Sturmian bounds for H₈⁷⁺ as a square prism

Nuclei 1–4 (charge 1) are at height z = 1, 1.75 from the z axis, at azimuths 0°, 90°, 180° and 270°; nuclei 5–8 (charge 1) are at height z = −1, 1.75 from the z axis, at azimuths 0°, 90°, 180° and 270°. They are held fixed. An electron in ℝ³, at distances r₁, …, r₈ from them, has H = −½Δ − 1/r₁ − … − 1/r₈ in atomic units. We enclose its ground energy E.

Bounds are rounded outwards (lower ones down, upper ones up). Gaps come from the printed bounds.

The point group D₄h makes all 8 sites equivalent. The table gives the distances Rᵢⱼ, the potential of the other charges Zⱼ, and ⟨H⟩ (rounded up) in each nucleus's own 1s orbital. Distances, overlaps and matrices are shown rounded, but used unrounded.
site | to 1 | to 2 | to 3 | to 4 | to 5 | to 6 | to 7 | to 8 | Σ Zⱼ/Rᵢⱼ | 1s energy
1 | 0 | 2.47 | 3.5 | 2.47 | 2 | 3.18 | 4.03 | 3.18 | 2.47 | −2.91
Site 1 gives E ≤ −2.91, and merging all 8 units of charge gives E ≥ −32.

In the inner product of −½Δ + k²/2, k/rᵢ = Σₙ Pᵢₙ/n, where Pᵢₙ projects on the n² Sturmians of shell n about site i (hydrogen orbitals, all with exponent k). So H ≥ −k²/2 exactly when K = Σ ZᵢPᵢₙ/n is at most k (Birman–Schwinger). Past shell N, replacing 1/n by 1/(N+1) raises K and gives a lower bound on E, while replacing it by 0 gives an upper bound. As Σₙ Pᵢₙ = 1, either leaves a finite matrix.

For N = 1, K ≤ 4 + ½Σ ZᵢPᵢ₁, and that sum's nonzero eigenvalues are those of Mᵢⱼ = S(Rᵢⱼ)Zⱼ, with the overlap S(R) = (1+kR)e^(−kR). For a positive v, the top one lies between the least and greatest (Mv)ᵢ/vᵢ (Collatz–Wielandt). At k = 4.6, S(2) = 0.0010 and the rest are under 0.0005. Each row sums to 1 + 0.0010 + …, which unrounded is at most 1.002. So K ≤ 4 + 1.002/2 ≤ 4.6, and E ≥ −10.58.
For the upper bound, K ≥ Σ ZᵢPᵢ₁. At k = 1.5, S(2) = 0.199, S(2.47) = 0.115, S(3.18) = 0.049, S(3.5) = 0.033 and S(4.03) = 0.017. Each row sums to 1 + 0.199 + 2×0.115 + 2×0.049 + 0.033 + 0.017, which unrounded is at least 1.576. So K reaches 1.576 ≥ 1.5, and E ≤ −1.125.

More shells, with k tuned, give these bounds in interval arithmetic. Only functions invariant under D₄h are needed, as the ground state is positive.
N | functions | tail 8/(N+1) | lower | upper | gap/(−E) | time
1 | 1 | 4 | −10.2 | −1.1 | 261% | 10 ms
2 | 4 | 8/3 | −5.60 | −1.83 | 108% | 10 ms
3 | 10 | 2 | −4.02 | −2.54 | 42% | 10 ms
4 | 20 | 8/5 | −3.61 | −3.10 | 15% | 10 ms
6 | 56 | 8/7 | −3.511 | −3.455 | 1.6% | 10 ms
8 | 120 | 8/9 | −3.498 | −3.477 | 0.60% | 30 ms
12 | 364 | 8/13 | −3.4924 | −3.4868 | 0.16% | 0.2 s
16 | 816 | 8/17 | −3.4912 | −3.4888 | 0.069% | 0.8 s
20 | 1540 | 8/21 | −3.4908 | −3.4895 | 0.037% | 3.5 s
From N = 12 to 20 the gap falls like N^−2.9. The upper bound passes site 1's −2.91 by N = 4. An uncertified Ritz calculation in 380 Gaussians gives −3.4903.

A cut only misprices the weight beyond it. Here, uncertified, are the N = 20 trial state's weights ⟨Pᵢₙ⟩ in percent, the Gaussians' ⟨1/rᵢ⟩ = −∂E/∂Zᵢ, and the same derivative of the N = 2 lower bound.
site | n=1 | 2 | 3 | 4 | 5 | 6 | n>6 | ⟨1/rᵢ⟩ | at N=2
1 | 5.9 | 13.7 | 24.6 | 28.2 | 18.1 | 5.9 | 3.6 | 0.494 | 1.36
So ⟨−½Δ⟩ ≈ −3.490 + 8×0.494 ≈ 0.46.

Multiplying every length by t, at N = 16, with the nuclear repulsion U ≥ 9.881/t:
t | E | gap/(−E) | E + U at least
0.25 | [−10.5282, −10.5268] | 0.013% | 28.9
0.5 | [−6.2436, −6.2420] | 0.026% | 13.5
0.75 | [−4.4677, −4.4658] | 0.043% | 8.70
1 | [−3.4912, −3.4888] | 0.069% | 6.38
1.25 | [−2.8730, −2.8698] | 0.11% | 5.03
1.5 | [−2.4469, −2.4426] | 0.18% | 4.14
2 | [−1.9023, −1.8934] | 0.47% | 3.03
E rises with t (Lieb–Simon), so each row's lower bound holds out to the next, starting from −32 at t = 0. That keeps E + U above hydrogen's −0.5 for all t ≤ 2.